Local energies for the three-state quantum Potts model on a star with four arms

The bonds ⟨ij⟩ are 1–2, 1–3, 1–4, 1–5. Each site has one of three colours. A bond with equal colours has energy J, and each change of one site's colour has amplitude −h. Enclose the lowest eigenvalue E₀ for
  (a) J = 4; h = 1
  (b) J = −3; h = 2
  (c) J = −2; h = 3

Bounds are rounded outwards (lower ones down, upper ones up). Percentages come from the rounded numbers as printed.

(a) No off-diagonal element is positive, so by Perron–Frobenius some ground state is nonnegative and has every symmetry. Up to the site permutations (2 3 4 5) and (2 3), and renaming the colours, the amplitudes (with their weights) are ψ₁ on AAAAA (3), ψ₂ on AAAAB (24), ψ₃ on AAABB (36), ψ₄ on AAABC (36), ψ₅ on AABBB (24), ψ₆ on AABBC (72), ψ₇ on ABBBB (6), ψ₈ on ABBBC (24), ψ₉ on ABBCC (18). The weight w counts the configurations that share an amplitude. H is symmetric for the squared norm Σ wψ², and ⟨H⟩ = Σ wψ(Hψ)/Σ wψ². On the amplitudes, H acts as
  (Hψ)₁ = 16ψ₁ − 8ψ₂ − 2ψ₇
  (Hψ)₂ = −ψ₁ + 11ψ₂ − 3ψ₃ − 3ψ₄ − ψ₅ − ψ₈
  (Hψ)₃ = −2ψ₂ + 7ψ₃ − 2ψ₄ − 2ψ₅ − 2ψ₆ − ψ₉
  (Hψ)₄ = −2ψ₂ − 2ψ₃ + 8ψ₄ − 6ψ₆
  (Hψ)₅ = −ψ₂ − 3ψ₃ + 4ψ₅ − 3ψ₆ − ψ₇ − 2ψ₈
  (Hψ)₆ = −ψ₃ − 3ψ₄ − ψ₅ + ψ₆ − ψ₈ − ψ₉
  (Hψ)₇ = −ψ₁ − 4ψ₅ − ψ₇ − 4ψ₈
  (Hψ)₈ = −ψ₂ − 2ψ₅ − 3ψ₆ − ψ₇ − 3ψ₉
  (Hψ)₉ = −2ψ₃ − 4ψ₆ − 4ψ₈
The row sums are 6, 2, −2, −2, −6, −6, −10, −10, −10, so E₀ ≥ −10 (Gershgorin).

For any positive ψ, the lowest level is a weighted average of the entry-by-entry ratios Hψ/ψ, as the overlap of ψ with that nonnegative ground state shows. So the least ratio is a lower bound (Barta), while ⟨H⟩ is an upper bound. ψ = (2, 2, 2, 2, 3, 3, 6, 5, 5) gives Hψ = (4, 0, −11, −10, −21, −18, −40, −38, −36), with ratios of about 2, 0, −5.5, −5, −7, −6, −6.67, −7.6, −7.2. The least gives E₀ ≥ −38/5 = −7.6, and ⟨H⟩ = (24 − 792 − 720 − 1512 − 3888 − 1440 − 4560 − 3240)/(12 + 96 + 144 + 144 + 216 + 648 + 216 + 600 + 450) = −2688/421 ≤ −6.3847.

ψ = (3, 3, 5, 4, 8, 7, 17, 15, 15) gives Hψ = (−10, −20, −24, −26, −54, −48, −112, −102, −98), with ratios of about −3.33, −6.67, −4.8, −6.5, −6.75, −6.86, −6.59, −6.8, −6.53. The least gives E₀ ≥ −48/7 ≥ −6.8572, and ⟨H⟩ = (−90 − 1440 − 4320 − 3744 − 10368 − 24192 − 11424 − 36720 − 26460)/(27 + 216 + 900 + 576 + 1536 + 3528 + 1734 + 5400 + 4050) ≤ −6.6097.

Hence −6.8572 ≤ E₀ ≤ −6.6097, a gap of 3.7% of the trial energy's depth below the best unsymmetrized configuration (at 0). Numerically (uncertified) E₀ ≈ −6.6256, so the lower bound has 94% of the slack.

(b) Now
  (Hψ)₁ = −12ψ₁ − 16ψ₂ − 4ψ₇
  (Hψ)₂ = −2ψ₁ − 11ψ₂ − 6ψ₃ − 6ψ₄ − 2ψ₅ − 2ψ₈
  (Hψ)₃ = −4ψ₂ − 8ψ₃ − 4ψ₄ − 4ψ₅ − 4ψ₆ − 2ψ₉
  (Hψ)₄ = −4ψ₂ − 4ψ₃ − 6ψ₄ − 12ψ₆
  (Hψ)₅ = −2ψ₂ − 6ψ₃ − 3ψ₅ − 6ψ₆ − 2ψ₇ − 4ψ₈
  (Hψ)₆ = −2ψ₃ − 6ψ₄ − 2ψ₅ − 9ψ₆ − 2ψ₈ − 2ψ₉
  (Hψ)₇ = −2ψ₁ − 8ψ₅ − 2ψ₇ − 8ψ₈
  (Hψ)₈ = −2ψ₂ − 4ψ₅ − 6ψ₆ − 2ψ₇ − 6ψ₉
  (Hψ)₉ = −4ψ₃ − 8ψ₆ − 8ψ₈
The row sums are −32, −29, −26, −26, −23, −23, −20, −20, −20, so E₀ ≥ −32.

ψ = (5, 4, 3, 3, 3, 3, 2, 2, 2) gives Hψ = (−132, −100, −80, −82, −65, −65, −54, −54, −52), with ratios of about −26.4, −25, −26.67, −27.33, −21.67, −21.67, −27, −27, −26. The least gives E₀ ≥ −82/3 ≥ −27.3334, and ⟨H⟩ = (−1980 − 9600 − 8640 − 8856 − 4680 − 14040 − 648 − 2592 − 1872)/(75 + 384 + 324 + 324 + 216 + 648 + 24 + 96 + 72) ≤ −24.4604.

ψ = (17, 12, 9, 9, 7, 7, 6, 6, 6) gives Hψ = (−420, −300, −224, −222, −177, −173, −150, −142, −140), with ratios of about −24.71, −25, −24.89, −24.67, −25.29, −24.71, −25, −23.67, −23.33. The least gives E₀ ≥ −177/7 ≥ −25.2858, and ⟨H⟩ = (−21420 − 86400 − 72576 − 71928 − 29736 − 87192 − 5400 − 20448 − 15120)/(867 + 3456 + 2916 + 2916 + 1176 + 3528 + 216 + 864 + 648) ≤ −24.7314.

Hence −25.2858 ≤ E₀ ≤ −24.7314, a gap of 4.4% of the trial energy's depth below the best unsymmetrized configuration (at −12). Numerically E₀ ≈ −24.7413, so the lower bound has 98% of the slack.

(c) Now
  (Hψ)₁ = −8ψ₁ − 24ψ₂ − 6ψ₇
  (Hψ)₂ = −3ψ₁ − 9ψ₂ − 9ψ₃ − 9ψ₄ − 3ψ₅ − 3ψ₈
  (Hψ)₃ = −6ψ₂ − 7ψ₃ − 6ψ₄ − 6ψ₅ − 6ψ₆ − 3ψ₉
  (Hψ)₄ = −6ψ₂ − 6ψ₃ − 4ψ₄ − 18ψ₆
  (Hψ)₅ = −3ψ₂ − 9ψ₃ − 2ψ₅ − 9ψ₆ − 3ψ₇ − 6ψ₈
  (Hψ)₆ = −3ψ₃ − 9ψ₄ − 3ψ₅ − 11ψ₆ − 3ψ₈ − 3ψ₉
  (Hψ)₇ = −3ψ₁ − 12ψ₅ − 3ψ₇ − 12ψ₈
  (Hψ)₈ = −3ψ₂ − 6ψ₅ − 9ψ₆ − 3ψ₇ − 9ψ₉
  (Hψ)₉ = −6ψ₃ − 12ψ₆ − 12ψ₈
The row sums are −38, −36, −34, −34, −32, −32, −30, −30, −30, so E₀ ≥ −38.

ψ = (6, 5, 5, 5, 4, 4, 4, 4, 4) gives Hψ = (−192, −177, −155, −152, −140, −140, −126, −123, −126), with ratios −32, −35.4, −31, −30.4, −35, −35, −31.5, −30.75, −31.5. The least gives E₀ ≥ −177/5 = −35.4, and ⟨H⟩ = (−3456 − 21240 − 27900 − 27360 − 13440 − 40320 − 3024 − 11808 − 9072)/(108 + 600 + 900 + 900 + 384 + 1152 + 96 + 384 + 288) ≤ −32.7556.

ψ = (15, 13, 11, 11, 10, 10, 9, 9, 9) gives Hψ = (−486, −417, −368, −368, −329, −326, −300, −297, −294), with ratios of about −32.4, −32.08, −33.45, −33.45, −32.9, −32.6, −33.33, −33, −32.67. The least gives E₀ ≥ −368/11 ≥ −33.4546, and ⟨H⟩ = (−21870 − 130104 − 145728 − 145728 − 78960 − 234720 − 16200 − 64152 − 47628)/(675 + 4056 + 4356 + 4356 + 2400 + 7200 + 486 + 1944 + 1458) ≤ −32.8650.

Hence −33.4546 ≤ E₀ ≤ −32.8650, a gap of 2.4% of the trial energy's depth below the best unsymmetrized configuration (at −8). Numerically E₀ ≈ −32.8725, so the lower bound has 99% of the slack.